Building the Kantorovich potential of three electrons on 9 sites of a honeycomb lattice

A finite lattice model has three electrons, at most one per site. Along two unit vectors at 60°, the sites are A (1,0), B (4,0), C (1,1), D (2,1), E (4,1), F (0,2), G (2,2), H (3,2), J (1,3):

  A     B
   C D   E
  F   G H
     J

The gate-screened pair energy 100(1/r − 1/√(r² + 9)) is rounded to w = 68, 29, 22, 13, 10, 7, 6 at squared distances r² = 1, 3, 4, 7, 9, 12, 13. The mean occupations are ρ = A 0.4, B 0.1, C 0.5, D 0.3, E 0.3, F 0.4, G 0.2, H 0.5, J 0.3. A plan is a mixture of configurations (lists of occupied sites) with these means, and V is the least mean repulsion of any plan. No quantum state with these occupations has less.

The pair energies are
   B  C  D  E  F  G  H  J
A 10 68 29  6 29 13  7 10
B    13 29 68  7 22 29 10
C       68 10 68 29 13 22
D          22 29 68 29 29
E              6 29 68 13
F                22 10 29
G                   68 68
H                      29

Given any potential u on the sites, call a configuration's repulsion minus its sum of u its net energy. If c is the lowest of the 84 net energies, averaging gives V ≥ c + Σ u_i ρ_i. Start from the Hartree potential Σ_{j≠i} w_ij ρ_j, rounded: u = A 66, B 64, C 98, D 104, E 67, F 75, G 114, H 68, J 68. The lowest is BCG, with c = 64 − 64 − 98 − 114 = −212, so V ≥ −212 + 240.3 = 28.3.

If every lowest configuration has at most k electrons in a set S, but ρ(S) > k, raising u on S by δ gains δ(ρ(S) − k), until a fuller configuration ties. Each step scans many sets for an S with a large gain. It lists the configurations that are lowest, then one that ties with them soonest and its present net energy. A site written twice counts double, and is raised by 2δ.
1. S = ACFHJ has ρ = 2.1 but gets 1 from BCG. AFG has 2 there, at 64 − 66 − 75 − 114 = −191, so δ = 21. Now u = (87, 64, 119, 104, 67, 96, 114, 89, 89), c = −233, V ≥ 51.4.
2. S = ABDEH has ρ = 1.6 but gets 1 from AFG, BCG, CHJ. AFH has 2 there, at 46 − 87 − 96 − 89 = −226, so δ = 7. Now u = (94, 71, 119, 111, 74, 96, 114, 96, 89), c = −240, V ≥ 55.6.
3. S = D has ρ = 0.3 but gets none from AFG, AFH, BCG, CHJ. ADH has 1 there, at 65 − 94 − 111 − 96 = −236, so δ = 4. Now u = (94, 71, 119, 115, 74, 96, 114, 96, 89), c = −240, V ≥ 56.8.
4. S = ABCDEFJ has ρ = 2.3 but gets 2 from ADH, AFG, AFH, BCG, CHJ. CEJ has 3 there, at 45 − 119 − 74 − 89 = −237, so δ = 3. Now u = (97, 74, 122, 118, 77, 99, 114, 96, 92), c = −246, V ≥ 57.7.
5. S = CDF has ρ = 1.2 but gets 1 from ADH, AFG, AFH, BCG, CEJ, CHJ. DFH has 2 there, at 68 − 118 − 99 − 96 = −245, so δ = 1. Now u = (97, 74, 123, 119, 77, 100, 114, 96, 92), c = −247, V ≥ 57.9.
6. S = ACCDF has ρ = 2.1 but gets 2 from ADH, AFG, AFH, BCG, CEJ, CHJ, DFH. ADF has 3 there, at 87 − 97 − 119 − 100 = −229, so δ = 18. Now u = (115, 74, 159, 137, 77, 118, 114, 96, 92), c = −283, V ≥ 59.7.
7. S = ACCDEFGH has ρ = 3.1 but gets 3 from ADF, ADH, AFG, AFH, BCG, CEJ, CHJ, DFH. ACH has 4 there, at 88 − 115 − 159 − 96 = −282, so δ = 1. Now u = (116, 74, 161, 138, 78, 119, 115, 97, 92), c = −286, V ≥ 59.8.

The lowest configurations can now be mixed into ρ, and such a plan attains the bound:
probability | configuration | repulsion | sum of u
0.3 | CEJ | 10 + 22 + 13 = 45 | 331
0.2 | DFH | 29 + 29 + 10 = 68 | 354
0.1 | ACH | 68 + 7 + 13 = 88 | 374
0.1 | ADH | 29 + 7 + 29 = 65 | 351
0.1 | AFG | 29 + 13 + 22 = 64 | 350
0.1 | AFH | 29 + 7 + 10 = 46 | 332
0.1 | BCG | 13 + 22 + 29 = 64 | 350
Hence V = 0.3·45 + 0.2·68 + 0.1·88 + 0.1·65 + 0.1·64 + 0.1·46 + 0.1·64 = 59.8, which is 60.26 below the mean field, Σ_{i<j} w_ij ρ_i ρ_j = 120.06. Relative to that 60.26, the gap was 52% initially, 7.0% after step 2, 3.5% after step 4 and 0.17% after step 6.

Since c doesn't depend on ρ, the same u is a tangent bound for every other density:
charge moved | tangent bound | exact | an optimal plan
0.1 from C to G | 59.8 − 0.1·46 = 55.2 | 57.7 | 0.2 CEJ + 0.2 DFH + 0.1 ADH + 0.1 AEG + 0.1 AFG + 0.1 AFH + 0.1 BCG + 0.1 CHJ
0.2 from J to G | 59.8 + 0.2·23 = 64.4 | 64.4 | 0.2 CEG + 0.2 DFH + 0.1 ACH + 0.1 ADH + 0.1 AFG + 0.1 AFH + 0.1 BCG + 0.1 CEJ
0.3 from F to A | 59.8 − 0.3·3 = 58.9 | 61.5 | 0.3 ADH + 0.3 CEJ + 0.2 ACH + 0.1 ABG + 0.1 AFG
0.4 from F to G | 59.8 − 0.4·4 = 58.2 | 72.6 | 0.2 CEG + 0.2 CHJ + 0.1 ADG + 0.1 ADH + 0.1 AEG + 0.1 AGH + 0.1 BCG + 0.1 DHJ